Which orbitals give the best lower bound from a few operators: one N–O σ bond and one O–H σ bond of the molecule NCC(N)=NO with its C3–N5–O angle at 135°

The molecule C₂H₇N₃O (SMILES NCC(N)=NO, with its heavy atoms numbered from the left), with its C3–N5–O angle set to 135°. Bond lengths in Å: N5–O 1.41; O–H13 0.97. We keep 4 electrons in 4 localized RHF/6-31G orbitals, and freeze the other 44. Filled in the mean field: 1 = σ(O–H13), 2 = σ(N5–O). Empty: 3 = σ*(N5–O), 4 = σ*(O–H13).

Let a_p and b_p remove an up and a down electron from orbital p, and E_pq = a_p†a_q + b_p†b_q. Then H = Σ h_pq E_pq + ½ Σ (pq|rs) (E_pq E_rs − δ_qr E_ps) is defined by these rounded integrals, with h_pq = h_qp and (pq|rs) = (qp|rs) = (rs|pq). Any others are set to zero. That can drop small repulsion integrals, apart from their mean field, which we add to h. With that and the rounding, this H is only a model of the active space. Energies are in millihartree.
h11 = −2901, h22 = −2658, h33 = −1741, h44 = −1586, h12 = −269, h13 = 83, h14 = −327, h23 = 310, h24 = −19, h34 = 28
(11|11) = 858, (11|22) = 534, (11|33) = 523, (11|44) = 708, (22|22) = 742, (22|33) = 709, (22|44) = 452, (33|33) = 729, (33|44) = 445, (44|44) = 670
(12|12) = 33, (13|13) = 29, (14|14) = 179, (23|23) = 210, (24|24) = 19, (34|34) = 17
(11|12) = 21, (11|13) = −16, (11|14) = 99, (11|23) = −155, (11|24) = 23, (11|34) = 5, (22|12) = 49, (22|13) = −38, (22|14) = 122, (22|23) = −29, (22|24) = −8, (22|34) = 5, (33|12) = 37, (33|13) = −30, (33|14) = 125, (33|23) = 3, (33|24) = −10, (33|34) = 9, (44|12) = 3, (44|13) = −5, (44|14) = 11, (44|23) = −120, (44|24) = 20, (44|34) = 9
(12|13) = −29, (12|14) = 19, (12|23) = −9, (12|24) = 15, (12|34) = −17, (13|14) = −8, (13|23) = 3, (13|24) = −16, (13|34) = 18, (14|23) = −69, (14|24) = −17, (14|34) = 8, (23|34) = −9, (24|34) = −15

E₀ is the lowest energy of this finite-basis H for 4 electrons with total spin 0. ⟨H⟩ is linear in the moments γ_pq = ⟨E_pq⟩ and Γ(pq|rs) = ⟨E_pq E_rs⟩ − δ_qr γ_ps, the spin-free one- and two-electron reduced density matrices (RDMs). As H is real, we can take the state to be real, with γ_pq = γ_qp and Γ(pq|rs) = Γ(rs|pq) = Γ(qp|sr). Minimizing ⟨H⟩ over all values of the moments that meet a chosen set of necessary conditions is a semidefinite program, and gives a lower bound (the variational 2-RDM method, or bootstrap).

Our operators are the excitations E_pq, the triplet excitations M_pq = √6 b_p†a_q, the singlet pairs S_pq = b_q a_p + b_p a_q, the triplet pairs T_pq = √6 a_q a_p, the hole pairs S† and T†, and c_p = √2 a_p and c†. The square roots only clear fractions. Averaging a state over all directions of its spin leaves γ and Γ unchanged, so we always do so, for trial states too. Then γ and Γ determine the averages of our operators' products. Normal ordering gives
⟨M_pq†M_rs⟩ = 3δ_pr γ_qs − Γ(qp|rs) − 2Γ(qs|rp)
⟨S_pq†S_rs⟩ = Γ(pr|qs) + Γ(ps|qr)
⟨T_pq†T_rs⟩ = Γ(pr|qs) − Γ(ps|qr)
For holes, add 2δ_pq w_rs + 2δ_rs w_pq − δ_ps w_rq − δ_rq w_ps to each Γ(pq|rs), where w = δ − γ.

The N-representability conditions that we impose are:
- Sum rules, two for the number of electrons and one for the total spin: Σ γ_pp = 4, Σ_r Γ(pq|rr) = 3γ_pq and Σ_r Γ(pr|rq) = 0.
- Box bounds: 0 ≤ γ_pp ≤ 2, 0 ≤ Γ(pp|qq) ≤ 4, and any other γ is within ±1 and Γ within ±2.
- ⟨A†A⟩ ≥ 0 for each single operator A above.
- The square O†O has ⟨O†O⟩ ≥ 0 for every real combination O of the operators in a chosen basis, so that their moment matrix ⟨A†B⟩ is positive semidefinite. It has a block for each type of operator, and the constant 1 counts as type E. Complete blocks give the P (S, T), Q (S†, T†) and G (E, M) conditions.

This H is small enough to diagonalize, so we do that first. To make a trial state, we take the main kets of the exact lowest state, and optimize and round their amplitudes. This trial state, which we don't normalize, gives an upper bound. In its kets, pq creates the singlet pair a_p†b_q† + a_q†b_p†, and pp creates a_p†b_p†.
ψ = 200|11 22⟩ − 23|11 33⟩ − 17|22 44⟩ − 3|12 44⟩ + 3|14 23⟩ − 2|11 44⟩ − 2|12 33⟩ − 2|12 34⟩ − 2|22 33⟩ + 2|33 44⟩
Its energy is U ≈ −7493.655, and its correlation energy, counted from its first ket, is 46. The orbitals hold 1.98, 1.97, 0.03 and 0.02 electrons. By the gap we mean U minus the lower bound, and by a gain or loss a rise or fall of the lower bound. We also solve with complete blocks beforehand, and use that bound and E₀ to judge our progress and decide when to stop.

We start with these operators in the basis:
Complete blocks: E, S
The bound is then −7500.70.

A complete block is the same condition in any orbitals, but a few operators are not, and nor are the box bounds. We add up to 11 operators in these orbitals, and then start again in atom-centred orbitals and delocalized orbitals that span the same space. To set that budget, we made a first run in each set of orbitals, not shown here. Each could go past 11 operators while its gap was still large, but had to stop once it had 23 or more. They added 11, 12 and 13 respectively. We took the smallest number, but at least 11. At each step we look for single operators or small groups that would rule out the current minimizer, and shortlist them, mainly by cheap estimates that use ψ. We try each candidate by solving again, and keep the one that raises the bound most per operator. Those that we show or work through are picked afterwards: the winner, and a sample that favours large gains and violations. Choices are made before rounding, and ties or very near ties are broken arbitrarily. Gains, losses and computed bounds follow from the rounded gaps, so a very small gain or loss shows as zero. Moments, matrix entries, weights and other diagnostics are each rounded from unrounded values, so they can disagree in the last digits, or show as zero when small. Numbers are computed in floating point unless they are called proved. Proved bounds are rounded outwards, and the windows between them come from the printed numbers, as do percentages. By the minimizer we mean the optimal moments, taken near their analytic centre if they aren't unique.

The dual solution is a certificate: it writes ⟨H⟩ as the bound plus nonnegative terms, such as weighted squares. A term's slack is its value in ψ, so the slacks add up to the gap and show where the bound, or ψ, falls short. In a tight certificate, an operator's square can therefore have a large weight only if the operator nearly annihilates ψ. A certificate's split into squares isn't unique, so squares that we quote in different places can come from different splits. If a square averages to −v at the minimizer, forcing it up to zero should raise the bound by about kv²/2, where k is its stiffness. A new operator often gains more than that, since it allows other squares too. One extra solve gives the stiffness of every square: 1/k = gᵀ(∇²Φ)⁻¹g, where g is the gradient of that average with respect to the independent moments, and Φ = −μ Σ log det is the interior-point solver's barrier, summed over the blocks and scalar inequalities, at the central path's point with μ = gap/200.

Step 1. The gap is 7.04. We try 22 candidates, and show 12.
Slack in each block or other part of the certificate, leaving out any that rounds to zero: single operators 1.2, E 2.7, S 3.1.
(a) The minimizer has Γ(13|24) = 0.05 (−0.01 in ψ; coefficient −32 in ⟨H⟩, counting every term with this moment) and Γ(14|14) = −0.199 (−0.168 in ψ; coefficient 179 in ⟨H⟩). For A = M14, B = M23, C = M32 and D = M41,
⟨A†A⟩ = 3γ44 − 2Γ(11|44) − Γ(14|41) = 0.053
⟨A†B⟩ = −2Γ(12|34) − Γ(14|32) = −0.014, ⟨B†B⟩ = 3γ33 − 2Γ(22|33) − Γ(23|32) = 0.081
⟨A†C⟩ = −2Γ(13|24) − Γ(14|23) = −0.19, ⟨B†C⟩ = −3Γ(23|23) = 0.72, ⟨C†C⟩ = 3γ22 − 2Γ(22|33) − Γ(23|32) = 5.90
⟨A†D⟩ = −3Γ(14|14) = 0.60, ⟨B†D⟩ = −2Γ(13|24) − Γ(14|23) = −0.19, ⟨C†D⟩ = −2Γ(12|34) − Γ(14|32) = −0.01, ⟨D†D⟩ = 3γ11 − 2Γ(11|44) − Γ(14|41) = 5.92
So O = A − B + 0.2C − 0.13D has ⟨O†O⟩ = −0.071, against 0.043 in ψ.
Adding M14, M23, M32 and M41 would give the enlarged matrix the lowest eigenvalue −0.040, whose eigenvector's square has stiffness 1500, which suggests a gain of 1.2. They gain 2.27.
(b) The minimizer has γ44 = 0.022 (0.017 in ψ) and Γ(12|43) = 0.006 (0.001 in ψ; coefficient −34 in ⟨H⟩). For A = T14† and B = T23†,
⟨A†A⟩ = 6 − 3γ11 − 3γ44 + Γ(11|44) − Γ(14|41) = 0
⟨A†B⟩ = Γ(12|43) − Γ(13|42) = 0.007, ⟨B†B⟩ = 6 − 3γ22 − 3γ33 + Γ(22|33) − Γ(23|32) = 0
So O = A − B has ⟨O†O⟩ = −0.014, against 0.0019 in ψ.
Adding T14† and T23† would give eigenvalue −0.0074 and stiffness 6000, so we expect 0.16. They gain 0.21.
Gains from other candidates: M11 and M33 → 0.54; M11 and M44 → 0.72; M13, M23 and M32 → 0.31; M13, M23, M32 and M41 → 0.66; M22 and M33 → 0.83; S11†, S22†, S33† and S44† → 0.79; S12†, S22† and S33† → 0.36; T13, T14, T23 and T24 → 0.63; T13†, T14† and T23† → 0.39; T13†, T14†, T23† and T24† → 0.63.
We keep M14, M23, M32 and M41. To see why M14 and M41 go together, note that M14|22 44⟩ = −M41|11 22⟩. These kets have amplitudes −17 and 200 in ψ, so they cancel in M14 − 0.085 M41. Its square averages to 0.0019 in ψ, against 0.045 for M14 alone. The new certificate has M41 in the square of M14 − 0.44 M23 − 0.1 M41 + 0.06 M32, with weight 100, and its cross terms with M41 supply 58 of the coefficient 179 of Γ(14|14) in ⟨H⟩.

Step 2. The gap is 4.77. We try 22 candidates, and show 8.
Slack by part: single operators 0.81, E 2.94, M 0.24, S 0.78.
Terms with most slack, taking at most one from each block: the square of E34 − 0.97 E21 + 0.7 E13 − 1.19 + … with weight 53 has 1.7; the square of M33 with weight 70 has 0.39; the square of S33 + 0.26 S23 + 0.19 S44 − 0.16 S34 + … with weight 121 has 0.39.
(a) The minimizer has Γ(12|12) = −0.007 (0.004 in ψ; coefficient 33 in ⟨H⟩) and Γ(13|13) = −0.07 (−0.02 in ψ; coefficient 29 in ⟨H⟩). For A = S11†, B = S22†, C = S33† and D = S44†,
⟨A†A⟩ = 4 − 4γ11 + 2Γ(11|11) = 0.033
⟨A†B⟩ = 2Γ(12|12) = −0.013, ⟨B†B⟩ = 4 − 4γ22 + 2Γ(22|22) = 0.058
⟨A†C⟩ = 2Γ(13|13) = −0.13, ⟨B†C⟩ = 2Γ(23|23) = −0.48, ⟨C†C⟩ = 4 − 4γ33 + 2Γ(33|33) = 3.94
⟨A†D⟩ = 2Γ(14|14) = −0.37, ⟨B†D⟩ = 2Γ(24|24) = −0.09, ⟨C†D⟩ = 2Γ(34|34) = 0.02, ⟨D†D⟩ = 4 − 4γ44 + 2Γ(44|44) = 3.96
So O = A + B + 0.1C + 0.1D has ⟨O†O⟩ = −0.070, against 0.0026 in ψ.
Adding S11†, S22†, S33† and S44† would give eigenvalue −0.040 and stiffness 1400, so we expect 1.1. They gain 1.47.
(b) The minimizer has Γ(12|44) = 0.011 (0.006 in ψ; coefficient 6 in ⟨H⟩) and Γ(14|41) = 0.0027 (0.0006 in ψ; coefficient 179 in ⟨H⟩). For A = T14 and B = T24,
⟨A†A⟩ = Γ(11|44) − Γ(14|41) = 0
⟨A†B⟩ = Γ(12|44) − Γ(14|42) = 0.016, ⟨B†B⟩ = Γ(22|44) − Γ(24|42) = 0.047
So O = A − 0.3B has ⟨O†O⟩ = −0.0054, against 0.0017 in ψ.
Adding T14 and T24 would give eigenvalue −0.0051 and stiffness 39000, so we expect 0.51. They gain 0.48.
Gains from other candidates: M11, M12 and M33 → 0.48; M13 → 0.35; M22 and M44 → 0.27; M42 → 0.28; M44 → 0.06; T13† and T23† → 0.48.
We keep S11†, S22†, S33† and S44†. Note that S11†|22 44⟩ = S44†|11 22⟩. These kets have amplitudes −17 and 200 in ψ, so they cancel in S11† + 0.085 S44†. Its square averages to 0.00040 in ψ, against 0.029 for S11† alone. The new certificate has S44† in the square of S11† + 0.56 S22† + 0.09 S44† + 0.09 S33†, with weight 51, and its cross terms with S44† supply 11 of the coefficient 19 of Γ(24|24) in ⟨H⟩.

Step 3. The gap is 3.30. We try 22 candidates, and show 11.
Terms with most slack: the square of E14 − 0.75 E23 − 0.54 E13 + 1.01 + … with weight 148 has 0.8; the square of S23 − 0.91 S14 − 0.27 S13 + 0.16 S24 + … with weight 86 has 0.42; the square of M14 − 0.82 M23 + 0.11 M32 − 0.1 M41 with weight 76 has 0.16.
(a) The minimizer has Γ(44|44) = 0.019 (0.015 in ψ) and Γ(14|41) = 0.0026 (0.0006 in ψ; coefficient 179 in ⟨H⟩). For A = M44 and B = M11,
⟨A†A⟩ = 3γ44 − 3Γ(44|44) = 0
⟨A†B⟩ = −Γ(11|44) − 2Γ(14|41) = −0.0079, ⟨B†B⟩ = 3γ11 − 3Γ(11|11) = 0.004
So O = A + 0.8B has ⟨O†O⟩ = −0.010, against 0.0033 in ψ.
Adding M11 and M44 would give eigenvalue −0.0066 and stiffness 28000, so we expect 0.61. They gain 0.79, and separately they gain 0.06 and 0.06.
(b) The minimizer has γ12 = 0.0083 (0.0052 in ψ; coefficient −538 in ⟨H⟩) and Γ(11|12) = 0.0010 (0.0025 in ψ; coefficient 42 in ⟨H⟩). For A = S12†, B = S11† and C = S44†,
⟨A†A⟩ = 2 − γ11 − γ22 + Γ(11|22) + Γ(12|21) = 0.0040
⟨A†B⟩ = −2γ12 + 2Γ(11|12) = −0.0148, ⟨B†B⟩ = 4 − 4γ11 + 2Γ(11|11) = 0.036
⟨A†C⟩ = 2Γ(14|24) = 0.094, ⟨B†C⟩ = 2Γ(14|14) = −0.361, ⟨C†C⟩ = 4 − 4γ44 + 2Γ(44|44) = 3.96
So O = A + 0.9B + 0.06C has ⟨O†O⟩ = −0.0069, against 0.0026 in ψ.
Adding S12† would give eigenvalue −0.0055 and stiffness 4100, so we expect 0.06. It gains 0.10.
Gains from other candidates: M12, M22 and M33 → 1.05; M13 → 0.23; M22 → 0.02; M24 → 0.03; M42 → 0.32; T14, T23 and T24 → 0.82; T14 and T24 → 0.50; T13†, T14† and T23† → 0.82; T13† and T23† → 0.50.
We keep M11 and M44. The new certificate has M11 in the square of M44 + 0.89 M11 + 0.27 M23 + 0.09 M14 + …, with weight 109.

Step 4. The gap is 2.507. We try 15 candidates, and show 7.
Slack by part: E 1.47, M 0.58, S 0.44, S† 0.02.
(a) The minimizer has Γ(11|12) = −0.0007 (0.0025 in ψ; coefficient 42 in ⟨H⟩) and γ12 = 0.0067 (0.0052 in ψ; coefficient −538 in ⟨H⟩). For A = S11†, B = S12† and C = S44†,
⟨A†A⟩ = 4 − 4γ11 + 2Γ(11|11) = 0.031
⟨A†B⟩ = −2γ12 + 2Γ(11|12) = −0.0147, ⟨B†B⟩ = 2 − γ11 − γ22 + Γ(11|22) + Γ(12|21) = 0.006
⟨A†C⟩ = 2Γ(14|14) = −0.345, ⟨B†C⟩ = 2Γ(14|24) = 0.07, ⟨C†C⟩ = 4 − 4γ44 + 2Γ(44|44) = 3.96
So O = A + 0.8B + 0.07C has ⟨O†O⟩ = −0.010, against 0.0017 in ψ.
Adding S12† would give eigenvalue −0.0064 and stiffness 3600, so we expect 0.074. It gains 0.126.
(b) The minimizer has Γ(11|12) = −0.0007 (0.0025 in ψ; coefficient 42 in ⟨H⟩) and γ12 = 0.0067 (0.0052 in ψ; coefficient −538 in ⟨H⟩). For A = M11, B = M44 and C = M12,
⟨A†A⟩ = 3γ11 − 3Γ(11|11) = 0.0076
⟨A†B⟩ = −Γ(11|44) − 2Γ(14|41) = −0.0069, ⟨B†B⟩ = 3γ44 − 3Γ(44|44) = 0.006
⟨A†C⟩ = 3γ12 − 3Γ(11|12) = 0.022, ⟨B†C⟩ = −Γ(12|44) − 2Γ(14|42) = −0.002, ⟨C†C⟩ = 3γ22 − 2Γ(11|22) − Γ(12|21) = 0.042
So O = A + 0.5B − 0.4C has ⟨O†O⟩ = −0.0079, against 0.0051 in ψ.
Adding M12 would give eigenvalue −0.0057 and stiffness 5000, so we expect 0.081. It gains 0.288.
Gains from other candidates: M13 → 0.219; M42 → 0.228; M43 → 0.065; S14† → 0.015; S23† → 0.022.
We keep M12, which moves an electron from σ(N5–O) to σ(O–H13) and flips its spin. Since M12 puts an electron into the nearly full σ(O–H13), it nearly annihilates ψ, and its square averages to only 0.044 there. The new certificate has M12 in the square of M44 + 0.94 M11 + 0.79 M23 − 0.14 M12 + …, with weight 96.

With 11 operators added, the bound is −7495.874 and the gap is 2.219.

The sum-of-squares certificate for the conditions that we chose, rounded to rational numbers and verified in exact arithmetic, proves E₀ ≥ −7495.875. These are some of its main squares:
weight | operator | slack
465 | E14 − 0.2 E23 + 0.1 E41 − 0.18 + … | 0.31
424 | E22 + 0.95 E33 + 0.41 E12 − 2 + … | 0.39
395 | E23 + 0.12 E32 − 0.07 E24 + 0.07 E13 + … | 0.20
Note that E14|22 44⟩ = E41|11 22⟩. These kets have amplitudes −17 and 200 in ψ, so they cancel in E14 + 0.085 E41. Its square averages to 0.0036 in ψ, against 0.018 for E14 alone.

With the trial state, we have proved −7495.875 ≤ E₀ ≤ −7493.655, a window of 2.220, or 4.8% of ψ's correlation energy. Our earlier diagonalization gave E₀ ≈ −7493.922, so the lower bound is off by 1.953 and the upper by 0.267.

Now take atom-centred orbitals. In terms of the first set of orbitals χ, they are:
1 = sp(O→H13) ≈ 0.83χ1 + 0.56χ4
2 = s(H13) ≈ 0.56χ1 − 0.83χ4
3 = sp(N5→O) ≈ 0.66χ2 + 0.75χ3
4 = sp(O→N5) ≈ 0.75χ2 − 0.67χ3
The integrals are rounded afresh, so E₀ may change a little:
h11 = −2803, h22 = −1680, h33 = −1847, h44 = −2557, h12 = −472, h13 = −121, h14 = −242, h23 = −56, h24 = −58, h34 = −426
(11|11) = 1063, (11|22) = 547, (11|33) = 412, (11|44) = 827, (22|22) = 792, (22|33) = 289, (22|44) = 422, (33|33) = 906, (33|44) = 512, (44|44) = 963
(12|12) = 18, (13|13) = 3, (14|14) = 83, (24|24) = 7, (34|34) = 13
(11|13) = 19, (11|14) = 27, (11|23) = −3, (11|24) = 14, (11|34) = −20, (22|12) = 44, (22|13) = 12, (22|14) = 10, (22|23) = −9, (22|24) = −13, (22|34) = −3, (33|13) = −9, (33|14) = 38, (33|23) = −13, (33|24) = 20, (33|34) = 10, (44|12) = −22, (44|13) = 11, (44|14) = 42, (44|23) = −3, (44|24) = 30, (44|34) = −4
(12|14) = 4, (12|24) = −4, (12|34) = 2, (13|14) = −4, (14|34) = 8

As before, we first diagonalize H, solve with complete blocks, and make a trial state:
ψ = 100|11 34⟩ + 85|11 44⟩ + 77|12 34⟩ + 74|11 33⟩ + 72|12 44⟩ + 50|12 33⟩ + 41|22 44⟩ + 38|22 34⟩ + 22|22 33⟩ − 8|11 23⟩ − 8|11 24⟩ − 4|14 33⟩ + 3|14 22⟩ + 3|14 23⟩ − 3|24 33⟩ − 3|33 44⟩ + 2|13 22⟩
Its energy is U ≈ −7494.833, and its correlation energy, counted from the determinant of its most occupied natural orbitals, is 46. The orbitals hold 1.37, 0.64, 0.89 and 1.11 electrons, each rounded separately.

With the same starting basis, the bound is −7504.01.

Step 1. The gap is 9.18. We try 22 candidates, and show 10.
Terms with most slack: the square of S13 − 0.88 S24 − 0.34 S23 − 0.33 S33 + … with weight 96 has 2.7; the square of E41 + 0.85 E32 − 0.58 E42 + 0.4 E24 + … with weight 105 has 2.0.
(a) The minimizer has Γ(34|43) = 0.623 (0.598 in ψ; coefficient 13 in ⟨H⟩) and γ13 = 0.061 (0.048 in ψ; coefficient −242 in ⟨H⟩). For A = T34† and B = T14†,
⟨A†A⟩ = 6 − 3γ33 − 3γ44 + Γ(33|44) − Γ(34|43) = 0.001
⟨A†B⟩ = −3γ13 + Γ(13|44) − Γ(14|43) = −0.099, ⟨B†B⟩ = 6 − 3γ11 − 3γ44 + Γ(11|44) − Γ(14|41) = 0.87
So O = A + 0.1B has ⟨O†O⟩ = −0.010, against 0.0013 in ψ.
Adding T14† and T34† would give eigenvalue −0.011 and stiffness 21000, so we expect 1.3. They gain 0.85.
(b) The minimizer has Γ(34|43) = 0.623 (0.598 in ψ; coefficient 13 in ⟨H⟩) and Γ(12|21) = 0.53 (0.50 in ψ; coefficient 18 in ⟨H⟩). For A = T34†, B = T12† and C = T13†,
⟨A†A⟩ = 6 − 3γ33 − 3γ44 + Γ(33|44) − Γ(34|43) = 0.001
⟨A†B⟩ = Γ(13|24) − Γ(14|23) = 0.000, ⟨B†B⟩ = 6 − 3γ11 − 3γ22 + Γ(11|22) − Γ(12|21) = 0
⟨A†C⟩ = 3γ14 + Γ(13|34) − Γ(14|33) = 0.11, ⟨B†C⟩ = −3γ23 + Γ(11|23) − Γ(12|31) = −0.06, ⟨C†C⟩ = 6 − 3γ11 − 3γ33 + Γ(11|33) − Γ(13|31) = 1.06
So O = A − 0.5B − 0.1C has ⟨O†O⟩ = −0.016, against 0.0010 in ψ.
Adding T12†, T13† and T34† would give eigenvalue −0.015 and stiffness 22000, so we expect 2.5. They gain 1.56.
(c) The minimizer has Γ(33|44) = 0.623 (0.601 in ψ) and Γ(34|43) = 0.623 (0.598 in ψ; coefficient 13 in ⟨H⟩). For A = M34 and B = M33,
⟨A†A⟩ = 3γ44 − 2Γ(33|44) − Γ(34|43) = 1.450
⟨A†B⟩ = 3γ34 − 3Γ(33|34) = 1.659, ⟨B†B⟩ = 3γ33 − 3Γ(33|33) = 1.858
So O = A − 0.9B has ⟨O†O⟩ = −0.031, against 0.010 in ψ.
Adding M33 and M34 would give eigenvalue −0.018 and stiffness 7400, so we expect 1.2. They gain 1.42.
Gains from other candidates: M11 and M12 → 1.10; M43 and M44 → 0.97; S33†, S34† and S44† → 0.90; T12 and T14 → 0.65; T12 and T23 → 0.85; T12 and T24 → 0.96; T13† and T34† → 0.96.
We keep M33 and M34. The operator M33 − 0.9 M34 takes an electron from the antibonding combination of sp(N5→O) and sp(O→N5), φ3 − 0.9φ4 (where φ_p is orbital p), which holds only 0.03 electrons. So its square averages to only 0.063 in ψ, against 1.8 for M33 alone. The new certificate has M33 in the square of M34 − 0.9 M33, with weight 90, and its cross terms with M33 supply −487 of the coefficient −852 of γ34 in ⟨H⟩.

Step 2. The gap is 7.76. We try 22 candidates, and show 10.
Slack by part: single operators 0.1, E 2.9, M 0.9, S 3.9.
(a) The minimizer has Γ(13|42) = −0.459 (−0.428 in ψ; coefficient 0 in ⟨H⟩) and Γ(11|22) = 0.529 (0.508 in ψ). For A = M12, B = M34, C = M33 and D = M11,
⟨A†A⟩ = 3γ22 − 2Γ(11|22) − Γ(12|21) = 0.348
⟨A†B⟩ = −Γ(12|43) − 2Γ(13|42) = 0.077, ⟨B†B⟩ = 3γ44 − 2Γ(33|44) − Γ(34|43) = 1.484
⟨A†C⟩ = −Γ(12|33) − 2Γ(13|32) = 0.031, ⟨B†C⟩ = 3γ34 − 3Γ(33|34) = 1.650, ⟨C†C⟩ = 3γ33 − 3Γ(33|33) = 1.83
⟨A†D⟩ = 3γ12 − 3Γ(11|12) = 0.749, ⟨B†D⟩ = −Γ(11|34) − 2Γ(13|41) = −0.014, ⟨C†D⟩ = −Γ(11|33) − 2Γ(13|31) = −0.077, ⟨D†D⟩ = 3γ11 − 3Γ(11|11) = 1.57
So O = A − 0.6B + 0.5C − 0.4D has ⟨O†O⟩ = −0.036, against 0.028 in ψ.
Adding M11 and M12 would give eigenvalue −0.022 and stiffness 5200, so we expect 1.3. They gain 1.79, and separately they gain 0.15 and 0.46.
(b) The minimizer has Γ(12|21) = 0.525 (0.496 in ψ; coefficient 18 in ⟨H⟩) and Γ(13|24) = 0.019 (0.005 in ψ; coefficient 0 in ⟨H⟩). For A = T12, B = T34 and C = T24,
⟨A†A⟩ = Γ(11|22) − Γ(12|21) = 0.004
⟨A†B⟩ = Γ(13|24) − Γ(14|23) = 0.000, ⟨B†B⟩ = Γ(33|44) − Γ(34|43) = 0
⟨A†C⟩ = Γ(12|24) − Γ(14|22) = −0.11, ⟨B†C⟩ = Γ(23|44) − Γ(24|43) = 0.06, ⟨C†C⟩ = Γ(22|44) − Γ(24|42) = 1.07
So O = A − 0.7B + 0.1C has ⟨O†O⟩ = −0.016, against 0.0014 in ψ.
Adding T12, T24 and T34 would give eigenvalue −0.013 and stiffness 14000, so we expect 1.2. They gain 0.92.
Gains from other candidates: M11, M12 and M43 → 2.46; M12 → 0.46; M22 → 0.23; M31 → 0.11; M32 → 0.08; M42 → 0.10; M44 → 0.65; T12†, T13† and T34† → 0.92.
We keep M11 and M12. The operator M11 − 1.5 M12 takes an electron from the antibonding combination of sp(O→H13) and s(H13), φ1 − 1.5φ2, which holds only 0.02 electrons. So its square averages to only 0.091 in ψ, against 1.5 for M11 alone. The new certificate has M11 in the square of M12 − 0.48 M11 − 0.45 M34 + 0.39 M33, with weight 90, and its cross terms with M11 supply −258 of the coefficient −944 of γ12 in ⟨H⟩.

Step 3. The gap is 5.97. We try 22 candidates, and show 7.
Terms with most slack: the square of E41 + 0.55 E32 − 0.55 E42 + 0.54 E14 + … with weight 125 has 1.6; the square of M12 − 0.92 M34 + 0.8 M33 − 0.47 M11 with weight 65 has 1.1.
(a) The minimizer has Γ(34|34) = 0.365 (0.377 in ψ; coefficient 13 in ⟨H⟩) and Γ(33|44) = 0.612 (0.601 in ψ). For A = M33, B = M34 and C = M43,
⟨A†A⟩ = 3γ33 − 3Γ(33|33) = 1.833
⟨A†B⟩ = 3γ34 − 3Γ(33|34) = 1.651, ⟨B†B⟩ = 3γ44 − 2Γ(33|44) − Γ(34|43) = 1.487
⟨A†C⟩ = −3Γ(33|34) = −1.235, ⟨B†C⟩ = −3Γ(34|34) = −1.095, ⟨C†C⟩ = 3γ33 − 2Γ(33|44) − Γ(34|43) = 0.835
So O = A − 0.65B + 0.6C has ⟨O†O⟩ = −0.012, against 0.0054 in ψ.
Adding M43 would give eigenvalue −0.012 and stiffness 5500, so we expect 0.40. It gains 0.67.
(b) The minimizer has γ11 = 1.359 (1.365 in ψ) and Γ(33|44) = 0.612 (0.601 in ψ). For A = M34, B = M11, C = M33 and D = M21,
⟨A†A⟩ = 3γ44 − 2Γ(33|44) − Γ(34|43) = 1.487
⟨A†B⟩ = −Γ(11|34) − 2Γ(13|41) = −0.0079, ⟨B†B⟩ = 3γ11 − 3Γ(11|11) = 1.547
⟨A†C⟩ = 3γ34 − 3Γ(33|34) = 1.6506, ⟨B†C⟩ = −Γ(11|33) − 2Γ(13|31) = −0.0438, ⟨C†C⟩ = 3γ33 − 3Γ(33|33) = 1.833
⟨A†D⟩ = −Γ(12|34) − 2Γ(14|32) = −0.044, ⟨B†D⟩ = −3Γ(11|12) = −1.971, ⟨C†D⟩ = −Γ(12|33) − 2Γ(13|32) = 0.016, ⟨D†D⟩ = 3γ11 − 2Γ(11|22) − Γ(12|21) = 2.519
So O = A + 0.9B − 0.9C + 0.7D has ⟨O†O⟩ = −0.020, against 0.015 in ψ.
Adding M21 would give eigenvalue −0.0088 and stiffness 12000, so we expect 0.46. It gains 0.71.
Gains from other candidates: M22, M43 and M44 → 0.86; T12 and T24 → 0.38; T12, T24 and T34 → 0.60; T12†, T13† and T34† → 0.60; T13† and T34† → 0.38.
We keep M21, which moves an electron from sp(O→H13) to s(H13) and flips its spin. The operator M21 + 1.5 M11 puts an electron into the bonding combination of s(H13) and sp(O→H13), φ2 + 1.5φ1, which already holds 1.98 electrons. So its square averages to only 0.079 in ψ, against 2.6 for M21 alone. The new certificate has M21 in the square of M11 − 0.95 M12 + 0.61 M34 + 0.42 M21 + …, with weight 73.

Step 4. The gap is 5.26. We try 22 candidates, and show 7.
The off-diagonal moments that lower the minimizer's energy most, relative to ψ, are γ13 = 0.062 (0.048 in ψ; coefficient −242 in ⟨H⟩), Γ(14|14) = −0.019 (−0.006 in ψ; coefficient 83 in ⟨H⟩), Γ(14|33) = −0.014 (−0.006 in ψ; coefficient 76 in ⟨H⟩) and Γ(24|44) = −0.034 (−0.023 in ψ; coefficient 60 in ⟨H⟩).
add | lowest eigenvector of the enlarged matrix | eigenvalue −v | eigenvector's square in ψ | k | kv²/2 | gain
M13 | 0.9 M12 − 0.3 M11 + 0.2 M34 + 0.05 M13 + … | −0.0013 | 0.0032 | 37000 | 0.03 | 0.07
M24 | 0.8 M12 + 0.4 M34 − 0.4 M33 − 0.03 M24 + … | −0.0016 | 0.0047 | 27000 | 0.03 | 0.06
M43 | 0.6 M33 + 0.5 M43 + 0.5 M12 − 0.2 M34 + … | −0.012 | 0.0065 | 5500 | 0.40 | 0.71
M43, M44 | 0.6 M43 + 0.5 M12 − 0.5 M44 + 0.2 M21 + … | −0.018 | 0.0050 | 3400 | 0.55 | 0.83
M44 | 0.7 M33 + 0.5 M44 − 0.3 M21 − 0.3 M11 + … | −0.0077 | 0.0072 | 4900 | 0.15 | 0.39
T12, T24 | T12 + 0.1 T24 | −0.0088 | 0.0013 | 25000 | 1.0 | 0.71
T13†, T34† | T34† − 0.1 T13† | −0.0088 | 0.0013 | 25000 | 1.0 | 0.71
We keep M43, which moves an electron from sp(N5→O) to sp(O→N5) and flips its spin. The operator M43 + 0.9 M33 puts an electron into the bonding combination of sp(O→N5) and sp(N5→O), φ4 + 0.9φ3, which already holds 1.97 electrons. So its square averages to only 0.10 in ψ, against 0.87 for M43 alone. The new certificate has M43 in the square of M33 − 0.79 M34 − 0.53 M11 + 0.44 M43 + …, with weight 63.

In tables, O combines the new operators, and perhaps some already in the basis, so that its square has a negative average at the minimizer.

Steps 5 to 9, showing only what we keep:
step | gap | add | O | ⟨O†O⟩ | in ψ | gain
5 | 4.55 | M13 | M12 + M43 + 0.7 M33 − 0.5 M11 + 0.2 M13 | −0.012 | 0.010 | 0.36
6 | 4.19 | M22 | M11 + M22 − 0.1 M13 | −0.011 | 0.0053 | 0.39
7 | 3.80 | M14 | M33 + 0.7 M43 − 0.6 M34 + 0.33 M13 − 0.22 M14 | −0.0027 | 0.0070 | 0.20
8 | 3.60 | M31 | M11 + 0.6 M43 + 0.57 M22 + 0.48 M34 + 0.33 M21 + 0.05 M31 | −0.0035 | 0.0092 | 0.16
9 | 3.44 | M42 | M11 + 0.69 M22 − 0.6 M12 + 0.16 M42 − 0.1 M14 + 0.1 M31 | −0.0015 | 0.0042 | 0.12

With 11 operators added, the bound is −7498.15 and the gap is 3.32.

The sum-of-squares certificate for the conditions that we chose, rounded to rational numbers and verified in exact arithmetic, proves E₀ ≥ −7498.15. These are some of its main squares:
weight | operator | slack
684 | E33 + 0.54 E44 + 0.25 E43 − 1.78 + … | 0.30
463 | E44 + 0.5 E11 − 0.42 E43 − 1.55 + … | 0.24
131 | M22 + 0.75 M11 − 0.22 M21 + 0.22 M43 + … | 0.37

With the trial state, we have proved −7498.15 ≤ E₀ ≤ −7494.83, a window of 3.32, or 7.2% of ψ's correlation energy. Our earlier diagonalization gave E₀ ≈ −7495.02, so the lower bound is off by 3.13 and the upper by 0.19.

Now take delocalized orbitals. In terms of the first set of orbitals χ, they are:
1 = σ(O–H13) + σ(N5–O) ≈ 0.81χ1 + 0.59χ2
2 = σ(O–H13) − σ(N5–O) ≈ 0.59χ1 − 0.81χ2
3 = σ*(N5–O) − σ*(O–H13) ≈ 0.85χ3 − 0.53χ4
4 = σ*(N5–O) + σ*(O–H13) ≈ 0.53χ3 + 0.85χ4
The integrals are rounded afresh, so E₀ may change a little:
h11 = −3073, h22 = −2486, h33 = −1723, h44 = −1604, h12 = −34, h13 = 358, h14 = −99, h23 = −75, h24 = −257, h34 = −58
(11|11) = 785, (11|22) = 633, (11|33) = 633, (11|44) = 612, (22|22) = 617, (22|33) = 570, (22|44) = 577, (33|33) = 606, (33|44) = 535, (44|44) = 613
(12|12) = 132, (13|13) = 139, (14|14) = 63, (23|23) = 95, (24|24) = 141, (34|34) = 107
(11|12) = 34, (11|13) = −157, (11|14) = 39, (11|23) = 28, (11|24) = 79, (11|34) = −4, (22|13) = −71, (22|14) = 38, (22|23) = 7, (22|24) = 83, (22|34) = 41, (33|12) = −42, (33|13) = −79, (33|14) = 40, (33|23) = −25, (33|24) = 32, (33|34) = 60, (44|12) = 63, (44|13) = −65, (44|14) = 6, (44|23) = 49, (44|24) = 69, (44|34) = −26
(12|13) = −11, (12|14) = −16, (12|23) = 58, (12|24) = 16, (12|34) = −97, (13|14) = −25, (13|23) = −47, (13|24) = −99, (13|34) = 6, (14|23) = −45, (14|24) = 41, (14|34) = 42, (23|24) = 41, (23|34) = −63, (24|34) = 18

As before, we first diagonalize H, solve with complete blocks, and make a trial state:
ψ = 200|11 22⟩ − 15|11 44⟩ − 12|11 33⟩ − 12|22 33⟩ − 6|12 34⟩ − 5|11 34⟩ − 5|12 33⟩ − 5|22 44⟩ + 4|12 44⟩ + 3|13 24⟩ + 2|22 34⟩ + 2|33 44⟩ + |13 22⟩
Its energy is U ≈ −7493.858, and its correlation energy, counted from its first ket, is 46. The orbitals hold 1.98, 1.97, 0.02 and 0.02 electrons, each rounded separately.

With the same starting basis, the bound is −7503.71.

Step 1. The gap is 9.85. We try 22 candidates, and show 12.
Slack by part: single operators 0.3, E 4.4, S 5.2.
Terms with most slack: the square of S23 + 0.59 S14 − 0.41 S24 + 0.08 S44 + … with weight 159 has 3.5; the square of E34 + 0.99 E22 + 0.89 E44 − 1.99 + … with weight 117 has 2.0.
(a) The minimizer has Γ(14|32) = −0.009 (−0.001 in ψ; coefficient −90 in ⟨H⟩) and Γ(22|44) = 0.004 (0.011 in ψ). For A = T24, B = T13 and C = T14,
⟨A†A⟩ = Γ(22|44) − Γ(24|42) = 0.005
⟨A†B⟩ = Γ(12|34) − Γ(14|32) = 0.022, ⟨B†B⟩ = Γ(11|33) − Γ(13|31) = 0.021
⟨A†C⟩ = Γ(12|44) − Γ(14|42) = −0.016, ⟨B†C⟩ = Γ(11|34) − Γ(13|41) = 0.015, ⟨C†C⟩ = Γ(11|44) − Γ(14|41) = 0.04
So O = A − 0.7B + 0.5C has ⟨O†O⟩ = −0.032, against 0.0004 in ψ.
Adding T13, T14 and T24 would give eigenvalue −0.019 and stiffness 19000, so we expect 3.4. They gain 2.12.
(b) The minimizer has Γ(14|32) = −0.009 (−0.001 in ψ; coefficient −90 in ⟨H⟩), Γ(22|44) = 0.004 (0.011 in ψ), Γ(11|33) = 0.013 (0.025 in ψ), Γ(12|34) = 0.012, Γ(13|31) = −0.008 and Γ(24|42) = −0.002. For O = T24 − 0.7 T13,
⟨O†O⟩ = [Γ(22|44) − Γ(24|42)] + 0.49[Γ(11|33) − Γ(13|31)] − 1.4[Γ(12|34) − Γ(14|32)] = 0.0060 + 0.0103 − 0.0294 = −0.0131, against 0.014 in ψ.
Adding T13 and T24 would give eigenvalue −0.010 and stiffness 13000, so we expect 0.65. They gain 0.72.
(c) The minimizer has Γ(33|44) = 0.031 (0.008 in ψ) and Γ(34|34) = 0.016 (0.010 in ψ; coefficient 107 in ⟨H⟩). For A = M34, B = M43 and C = M33,
⟨A†A⟩ = 3γ44 − 2Γ(33|44) − Γ(34|43) = 0.03
⟨A†B⟩ = −3Γ(34|34) = −0.049, ⟨B†B⟩ = 3γ33 − 2Γ(33|44) − Γ(34|43) = 0.03
⟨A†C⟩ = 3γ34 − 3Γ(33|34) = −0.012, ⟨B†C⟩ = −3Γ(33|34) = −0.019, ⟨C†C⟩ = 3γ33 − 3Γ(33|33) = 0.01
So O = A + B + 0.7C has ⟨O†O⟩ = −0.077, against 0.024 in ψ.
Adding M33, M34 and M43 would give eigenvalue −0.035 and stiffness 4000, so we expect 2.5. They gain 2.54.
Gains from other candidates: M11 and M22 → 1.56; M12 and M21 → 0.10; M12 and M33 → 0.17; M12, M34 and M43 → 2.26; M33 and M43 → 0.15; M33 and M44 → 1.56; M34 and M43 → 0.80; T13†, T14† and T24† → 1.81; T13†, T23† and T24† → 2.12.
We keep M33, M34 and M43. Since M43 takes an electron from the nearly empty orbital 3, it nearly annihilates ψ, and its square averages to only 0.051 there. The new certificate has M43 in the square of M33 + 0.98 M43 + 0.88 M34, with weight 51.

Step 2. The gap is 7.31. We try 22 candidates, and show 7.
(a) The minimizer has Γ(33|33) = 0.025 (0.017 in ψ) and Γ(22|33) = 0.018 (0.023 in ψ). For A = M33 and B = M22,
⟨A†A⟩ = 3γ33 − 3Γ(33|33) = 0.007
⟨A†B⟩ = −Γ(22|33) − 2Γ(23|32) = 0.0150, ⟨B†B⟩ = 3γ22 − 3Γ(22|22) = 0.012
So O = A − 0.9B has ⟨O†O⟩ = −0.010, against 0.033 in ψ.
Adding M22 would give eigenvalue −0.0067 and stiffness 3700, so we expect 0.08. It gains 0.09.
(b) The minimizer has Γ(33|44) = 0.022 (0.008 in ψ) and Γ(13|42) = −0.0207 (−0.0174 in ψ; coefficient −198 in ⟨H⟩). For A = M12, B = M34 and C = M43,
⟨A†A⟩ = 3γ22 − 2Γ(11|22) − Γ(12|21) = 0.012
⟨A†B⟩ = −Γ(12|43) − 2Γ(13|42) = 0.024, ⟨B†B⟩ = 3γ44 − 2Γ(33|44) − Γ(34|43) = 0.035
⟨A†C⟩ = −Γ(12|34) − 2Γ(14|32) = −0.003, ⟨B†C⟩ = −3Γ(34|34) = −0.035, ⟨C†C⟩ = 3γ33 − 2Γ(33|44) − Γ(34|43) = 0.041
So O = A − B − 0.6C has ⟨O†O⟩ = −0.025, against 0.038 in ψ.
Adding M12 would give eigenvalue −0.013 and stiffness 8700, so we expect 0.74. It gains 1.20.
Gains from other candidates: S11†, S12† and S33† → 0.17; T13, T23 and T24 → 0.60; T23 and T24 → 0.16; T13† and T14† → 0.16; T13†, T23† and T24† → 0.71.
We keep M12, which moves an electron from σ(O–H13) − σ(N5–O) to σ(O–H13) + σ(N5–O) and flips its spin.

Steps 3 to 6, showing only what we keep:
step | gap | add | O | ⟨O†O⟩ | in ψ | gain
3 | 6.11 | M44 | M44 + 0.8 M33 | −0.0071 | 0.0052 | 0.63
4 | 5.48 | M21 | M44 + 0.9 M12 − 0.8 M34 − 0.8 M43 + 0.5 M21 | −0.015 | 0.013 | 0.36
5 | 5.12 | M11 | M33 + 0.6 M11 + 0.5 M44 | −0.0053 | 0.011 | 0.34
6 | 4.78 | M13, M24, M31, M42 | M13 − 0.8 M24 − 0.1 M31 + 0.1 M42 | −0.043 | 0.018 | 0.64

At step 6 we also tried adding many operators at once and pruning them, but got no better small group. With 11 operators added, the bound is −7498.00 and the gap is 4.14.

The sum-of-squares certificate for the conditions that we chose, rounded to rational numbers and verified in exact arithmetic, proves E₀ ≥ −7498.00. These are some of its main squares:
weight | operator | slack
352 | S34 − 0.23 S44 + 0.14 S33 − 0.08 S23 + … | 0.12
287 | E13 − 0.71 E24 − 0.35 E23 − 0.47 + … | 0.41
149 | S44 + 0.52 S33 + 0.12 S22 + 0.07 S13 + … | 0.25

With the trial state, we have proved −7498.00 ≤ E₀ ≤ −7493.85, a window of 4.15, or 9.0% of ψ's correlation energy. Our earlier diagonalization gave E₀ ≈ −7494.01, so the lower bound is off by 3.99 and the upper by 0.16.

Each set of orbitals has its own trial state, and complete blocks would leave them gaps of 1.264, 1.194 and 1.139. So to compare them, we give how far each gap is above that:
operators added, at most | localized orbitals | atom-centred orbitals | delocalized orbitals
0 | 5.78 | 7.99 | 8.71
2 | 5.78 | 6.57 | 8.71
4 | 3.51 | 4.78 | 4.97
7 | 3.51 | 3.00 | 3.64
9 | 2.04 | 2.41 | 3.64
11 | 0.955 | 2.13 | 3.00